Adsorbed layer on the stuffed honeycomb lattice, with a hard core, V₂, V₂′, V₃, ε_A and ε_B

The infinite stuffed honeycomb lattice consists of the integer points (x, y), of type A where x − y is divisible by 3 and B elsewhere, with metric R² = x² + xy + y². Each site has an occupation n = 0 or 1, and H = Σ V nᵢnⱼ, counting each pair once, with couplings labelled by symmetry class. No two particles may form a pair of class 1 or 1′. A particle also costs ε_A on type A and ε_B on type B. The particles model adatoms on the top (A) and hollow (B) sites of a close-packed layer, ignoring any lower symmetry of the substrate.

class | R² | example | pairs per site
1 | 1 | (0,0) to (1,0), A–B | 2
1′ | 1 | (1,0) to (0,1), B–B | 1
2 | 3 | (2,0) to (0,1), B–B | 2
2′ | 3 | (0,0) to (1,1), A–A | 1
3 | 4 | (0,0) to (2,0), A–B | 2

Bound the least energy per site E₀ at each coverage θ from 0 to close packing, for (V₂, V₂′, V₃, ε_A, ε_B) = (6, 3, 1, 6, 0), (5, 5, 2, 2, 0), (10, 10, 5, 0, 6), (5, 4, 4, 0, 3), (10, 11, 3, 0, 1) and (8, 5, 5, 0, 8).

With spatial averages θ = ⟨n⟩ and P = ⟨nᵢnⱼ⟩, the energy per site is E = 2V₂P₂ + V₂′P₂′ + 2V₃P₃ + (1/3)ε_A θ_A + (2/3)ε_B θ_B. An inequality that holds in every state of a small cluster can be averaged over all the cluster's symmetry images. That makes it a linear constraint on these moments in any configuration, periodic or not. Below, a, b, c, … are the values on a cluster's sites, in order, and brackets give the classes of their pairs. Coexisting domains of two structures attain the chord between their points (θ, E). Kanamori's method proves a chord to be E₀ by writing E minus the chord as a sum of nonnegative terms. Overall θ = (θ_A + 2θ_B)/3.

For (6, 3, 1, 6, 0), E = 2θ_A + 12P₂ + 3P₂′ + 2P₃. A search of periodic cells suggests these structures, with moments (θ_A, θ_B, P₂, P₂′, P₃):
I: the empty lattice; (0, 0, 0, 0, 0); θ = 0, E = 0
II: particles only at (0,1), (2,1), with periods (2,2), (−2,4) (12-site 2×2 cell); (0, 1/4, 0, 0, 0); θ = 1/6, E = 0
III: particles only at (0,0), (2,0), (0,2), with periods (2,2), (−2,4) (12-site 2×2 cell); (1/4, 1/4, 0, 0, 1/4); θ = 1/4, E = 1
IV: particles on type A and vacancies on type B; (1, 0, 0, 1, 0); θ = 1/3, E = 5

Chord I–II is exact, as E = 2θ_A + 12P₂ + 3P₂′ + 2P₃ ≥ 0.
On the 5-site cluster a (1,−1), b (0,0), c (1,0), d (2,0), e (0,1) [types BABBB; ab, ac, bc, be, cd, ce excluded; ad, ae, de in class 2; bd in 3], the integer N = a+b+c+d+e has ⟨N⟩ = θ_A + 4θ_B and ⟨N²⟩ = θ_A + 4θ_B + 6P₂ + 2P₃, so (N−1)(N−2) ≥ 0 gives L₁ = 1 − θ_A − 4θ_B + 3P₂ + P₃ ≥ 0.
Chord II–III is exact, as E − (12θ − 2) = 2L₁ + 6P₂ + 3P₂′ ≥ 0.
On the rhombus a (0,0), b (1,0), c (0,1), d (1,1) [types ABBA; ab, ac, bc, bd, cd excluded; ad in 2′], N = a+b+c+d has ⟨N⟩ = 2θ_A + 2θ_B and ⟨N²⟩ = 2θ_A + 2θ_B + 2P₂′, so (N−1)(N−2) ≥ 0 gives L₂ = 1 − 2θ_A − 2θ_B + P₂′ ≥ 0.
On the rhombus a (0,0), b (1,0), c (−1,1), d (0,1) [types ABBB; ab, ac, ad, bd, cd excluded; bc in 2], N = a+b+c+d has ⟨N⟩ = θ_A + 3θ_B and ⟨N²⟩ = θ_A + 3θ_B + 2P₂, so (N−1)(N−2) ≥ 0 gives L₃ = 1 − θ_A − 3θ_B + P₂ ≥ 0.
Chord III–IV is exact, as E − (48θ − 11) = 2L₁ + 3L₂ + 6L₃ ≥ 0.
On (0,0), (1,1) [types AA; in class 2′], L₄ = ⟨b(1−a)⟩ = θ_A − P₂′ ≥ 0.
Also 1/3 − θ = (1/3)L₂ + (1/3)L₄, so IV is close-packed.

So at chemical potential μ the ground state has θ = 1/6 for 0 < μ < 12 and θ = 1/4 for 12 < μ < 48. A linear program at fixed θ also bounds E₀, starting from the range that the one-site moments leave each term alone (Fréchet's inequalities). The table gives its bound at the θ of II, III and IV as larger clusters are admitted, and the worst gap there, relative to |E| = 5 of IV.

θ | 1/6 | 1/4 | 1/3 | gap
each term alone (Fréchet) | 0 | 0 | 0 | 100%
plus L on ≤ 4 sites | 0 | 1/2 | 5 | 10%
plus L on ≤ 5 sites | 0 | 1 | 5 | 0

For (5, 5, 2, 2, 0), E = (2/3)θ_A + 10P₂ + 5P₂′ + 4P₃. The candidates are:
I: θ = 0, E = 0
II: θ = 1/6, E = 0
III: θ = 1/4, E = 7/6
V: particles only where x − y ≡ 1 mod 3 (3-site cell); (0, 1/2, 1/2, 0, 0); θ = 1/3, E = 5

Chord I–II is exact, as E = (2/3)θ_A + 10P₂ + 5P₂′ + 4P₃ ≥ 0.
On a (1,−1), b (0,0), c (1,0), d (2,0), e (0,1), f (1,1) [types BABBBA; ab, ac, bc, be, cd, ce, cf, df, ef excluded; ad, ae, de in 2; bf in 2′; af, bd in 3], N = a+b+c+d+e+f has ⟨N⟩ = 2θ_A + 4θ_B and ⟨N²⟩ = 2θ_A + 4θ_B + 6P₂ + 2P₂′ + 4P₃, so (N−1)(N−2) ≥ 0 gives L₅ = 1 − 2θ_A − 4θ_B + 3P₂ + P₂′ + 2P₃ ≥ 0.
Chord II–III is exact, as E − (14θ − 7/3) = (2/3)L₁ + (5/3)L₅ + 3P₂ + (10/3)P₂′ ≥ 0.
On a (0,0), b (1,0), c (2,0), d (0,1), e (1,1) [types ABBBA; ab, ad, bc, bd, be, ce, de excluded; cd in 2; ae in 2′; ac in 3], N = a+b+c+d+e has ⟨N⟩ = 2θ_A + 3θ_B and ⟨N²⟩ = 2θ_A + 3θ_B + 2P₂ + 2P₂′ + 2P₃, so (N−1)(N−2) ≥ 0 gives L₆ = 1 − 2θ_A − 3θ_B + P₂ + P₂′ + P₃ ≥ 0.
Chord III–V is exact, as E − (46θ − 31/3) = (1/3)L₂ + 6L₃ + 4L₆ + (2/3)P₂′ ≥ 0.
So θ = 1/6 for 0 < μ < 14 and θ = 1/4 for 14 < μ < 46. At θ = 1/3 the linear program's bound, with Fréchet's inequalities always kept, drops from 5 to 44/9 without L₂ and 59/15 without L₃. No other single L matters there.

For (10, 10, 5, 0, 6), E = 4θ_B + 20P₂ + 10P₂′ + 10P₃. The candidates are:
I: θ = 0, E = 0
VI: particles only at (0,0), with periods (3,0), (0,3) (9-site √3×√3 cell); (1/3, 0, 0, 0, 0); θ = 1/9, E = 0
II: θ = 1/6, E = 1
III: θ = 1/4, E = 7/2
IV: θ = 1/3, E = 10

Chord I–VI is exact, as E = 4θ_B + 20P₂ + 10P₂′ + 10P₃ ≥ 0.
On the centred hexagon a (1,−1), b (2,−1), c (0,0), d (1,0), e (2,0), f (0,1), g (1,1) [types BAABBBA; ab, ac, ad, bd, be, cd, cf, de, df, dg, eg, fg excluded; ae, af, ef in 2; bc, bg, cg in 2′; ag, bf, ce in 3], N = a+b+c+d+e+f+g has ⟨N⟩ = 3θ_A + 4θ_B and ⟨N²⟩ = 3θ_A + 4θ_B + 6P₂ + 6P₂′ + 6P₃, so (N−1)(N−2) ≥ 0 gives L₇ = 1 − 3θ_A − 4θ_B + 3P₂ + 3P₂′ + 3P₃ ≥ 0.
Chord VI–II is exact, as E − (18θ − 2) = 2L₇ + 14P₂ + 4P₂′ + 4P₃ ≥ 0.
Chord II–III is exact, as E − (30θ − 4) = L₁ + 3L₇ + 8P₂ + P₂′ ≥ 0.
Chord III–IV is exact, as E − (78θ − 16) = 4L₁ + 4L₂ + 2L₃ + 6L₆ ≥ 0.
So θ = 1/9 for 0 < μ < 18, θ = 1/6 for 18 < μ < 30 and θ = 1/4 for 30 < μ < 78. At θ = 1/3 the linear program's bound drops from 10 to 48/5 without L₃. No other single L matters there.

For (5, 4, 4, 0, 3), E = 2θ_B + 10P₂ + 4P₂′ + 8P₃. The candidates are:
I: θ = 0, E = 0
VI: θ = 1/9, E = 0
II: θ = 1/6, E = 1/2
VII: particles only at (0,0), (2,2), with periods (3,0), (0,3) (9-site √3×√3 cell); (2/3, 0, 0, 1/3, 0); θ = 2/9, E = 4/3
IV: θ = 1/3, E = 4

Chord I–VI is exact, as E = 2θ_B + 10P₂ + 4P₂′ + 8P₃ ≥ 0.
Chord VI–II is exact, as E − (9θ − 1) = L₇ + 7P₂ + P₂′ + 5P₃ ≥ 0.
Chord II–VII is exact, as E − (15θ − 2) = L₅ + L₇ + 4P₂ + 3P₃ ≥ 0.
Chord VII–IV is exact, as E − (24θ − 4) = L₂ + 3L₅ + P₂ + 2P₃ ≥ 0.
So θ = 1/9 for 0 < μ < 9, θ = 1/6 for 9 < μ < 15 and θ = 2/9 for 15 < μ < 24.

For (10, 11, 3, 0, 1), E = (2/3)θ_B + 20P₂ + 11P₂′ + 6P₃. The candidates are:
I: θ = 0, E = 0
VI: θ = 1/9, E = 0
II: θ = 1/6, E = 1/6
III: θ = 1/4, E = 5/3
V: θ = 1/3, E = 31/3

Chord I–VI is exact, as E = (2/3)θ_B + 20P₂ + 11P₂′ + 6P₃ ≥ 0.
Chord VI–II is exact, as E − (3θ − 1/3) = (1/3)L₇ + 19P₂ + 10P₂′ + 5P₃ ≥ 0.
Chord II–III is exact, as E − (18θ − 17/6) = (5/4)L₁ + (19/12)L₇ + (23/2)P₂ + (25/4)P₂′ ≥ 0.
Chord III–V is exact, as E − (104θ − 73/3) = (13/3)L₂ + 14L₃ + 6L₆ + (2/3)P₂′ ≥ 0.
So θ = 1/9 for 0 < μ < 3, θ = 1/6 for 3 < μ < 18 and θ = 1/4 for 18 < μ < 104. At θ = 1/3 the linear program's bound drops from 31/3 to 80/9 without L₂ and 23/3 without L₃. No other single L matters there.

For (8, 5, 5, 0, 8), E = (16/3)θ_B + 16P₂ + 5P₂′ + 10P₃. The candidates are:
I: θ = 0, E = 0
VI: θ = 1/9, E = 0
VII: θ = 2/9, E = 5/3
IV: θ = 1/3, E = 5

Chord I–VI is exact, as E = (16/3)θ_B + 16P₂ + 5P₂′ + 10P₃ ≥ 0.
Chord VI–VII is exact, as E − (15θ − 5/3) = (5/3)L₇ + 2θ_B + 11P₂ + 5P₃ ≥ 0.
Chord VII–IV is exact, as E − (30θ − 5) = (8/3)L₂ + (7/3)L₅ + 9P₂ + (16/3)P₃ ≥ 0.
So θ = 1/9 for 0 < μ < 15 and θ = 2/9 for 15 < μ < 30.

The searches whose results were kept took 0.03 s, with candidate clusters and inequalities already listed.